Ground state of 15 particles with the inverse-cube repulsion 1/r³ on a prolate spheroid

15 identical classical particles lie on the spheroid ρ² + (z/1.5)² = 1 (ρ is the distance from the z axis). Each of the 105 pairs adds v = 1/r³, with r the straight-line distance. Enclose the lowest energy E₀ over all configurations.

Bounds are rounded outwards (lower ones down, upper ones up). Gaps come from the printed bounds.

The tangent in r² at r = 2.2 gives v ≥ 0.23478 − 0.029106r² (rounded outwards). All points lie in a ball of squared radius 2.25, so Σ_pairs r² ≤ 506.25, and E₀ ≥ 9.9. A regular 15-gon at ρ = 1 has the distances 0.416, 0.813, 1.176, 1.486, 1.732, 1.902, 1.989. Unrounded, they give v = 13.9, 1.86, 0.616, 0.305, 0.192, 0.145, 0.127, so E₀ ≤ 258.

The best of 600 numerical descents (point group D3h), with its particles grouped by place on the meridian, and with distances and energies from the unrounded positions:
particles | ρ | z | azimuths φ (°) | nearest r | Σv within
3 | 0.589 | 1.212 | 0 120 240 | 1.021 | 2.819
3 | 0.932 | 0.543 | 60 180 300 | 1.056 | 0.713
3 | 1 | 0 | 0 120 240 | 1.11 | 0.577
3 | 0.932 | −0.543 | 60 180 300 | 1.056 | 0.713
3 | 0.589 | −1.212 | 0 120 240 | 1.021 | 2.819
Pairs between rows add 5.755 (1 with 2), 2.388 (1 with 3), 1.067 (1 with 4), 0.541 (1 with 5), 4.761 (2 with 3), 3.158 (2 with 4), 1.067 (2 with 5), 4.761 (3 with 4), 2.388 (3 with 5), 5.755 (4 with 5). The total, verified and rounded up, gives E₀ ≤ 39.29.

Let K(x, x′) = Σ_m K_m(s, s′) cos m(φ − φ′), s being the place on the meridian. If each K_m is a positive semidefinite form in a few functions of s, then Σ_ij K, with i = j included, is a sum of squares. Subtracting it and sharing the one-body terms among the pairs gives E₀ ≥ 105 min [v − 2K(x, x′) + W(x) + W(x′)] with W = −K(x, x)/14. With functions adapted to the trial configuration above, a semidefinite program picks K at sampled positions, and the minimum is then bounded rigorously on small cells that cover all positions. Its dual, the relaxed optimum, is a pair distribution that no configuration need have. The table gives its (uncertified) particle count and mean z in zones cut midway between the rows above. Gaps are relative to 15a|v′(a)| = 37.8, with a = 1.06 the median nearest distance.
functions for m = 0, 1, … | relaxed optimum | lower bound | gap | seconds
4 2 1 | 2.81 at 1.49, 3.32 at 0.43, 2.91 at −0.02, 3.14 at −0.43, 2.82 at −1.49 | 26.2 | 35% | 4.0
6 3 2 1 | 3.12 at 1.28, 2.29 at 0.41, 4.89 at −0.04, 1.65 at −0.5, 3.05 at −1.29 | 33.58 | 15% | 4.0
8 6 4 3 2 | 2.05 at 1.27, 3.66 at 0.7, 3.56 at ≈0, 3.6 at −0.7, 2.13 at −1.26 | 38.56 | 1.9% | 5.4
10 8 7 6 5 3 2 1 | 2.85 at 1.17, 3.2 at 0.6, 2.87 at ≈0, 3.38 at −0.61, 2.7 at −1.19 | 38.87 | 1.1% | 5.9
13 12 11 9 8 7 6 4 3 2 | 2.92 at 1.18, 3.04 at 0.59, 3.11 at ≈0, 2.94 at −0.58, 2.99 at −1.17 | 38.96 | 0.87% | 8.9

Of the best kernel's gap of 0.33 (with shares from unrounded values), 52% is the trial's Σ_ij K, led by m = 3 (32%) and m = 0 (18%). Passing from sampled positions to whole cells loses 12%, and the rest is pairs above the minimum.

The number n of particles with |z| < 1.5 cos(9π/32) ≈ 0.952 is 9 in the trial and 10.07 in the best kernel's relaxed optimum. Adding up the table's zones by their means would give 9.09, but the cut runs through a zone. Once n is fixed, pairs with two, one or no particles there can have separate minima. For n = 9 a new kernel gives 36 × 0.37104 + 54 × 0.37105 + 15 × 0.37114 ≥ 38.96. One more kernel is made for n = 0 to 8 together and one for n = 10 to 15 together (24 s in all), and each n takes the best bound from any kernel, the earlier ones included:
n | E, at least
0 | 39.21
1 | 39.17
2 | 39.14
3 | 39.10
4 | 39.07
5 | 39.04
6 | 39.01
7 | 38.98
8 to 15 | 38.96
No value of n is ruled out. In all, 38.96 ≤ E₀ ≤ 39.29, a gap of 0.87% against the tangent's 78%.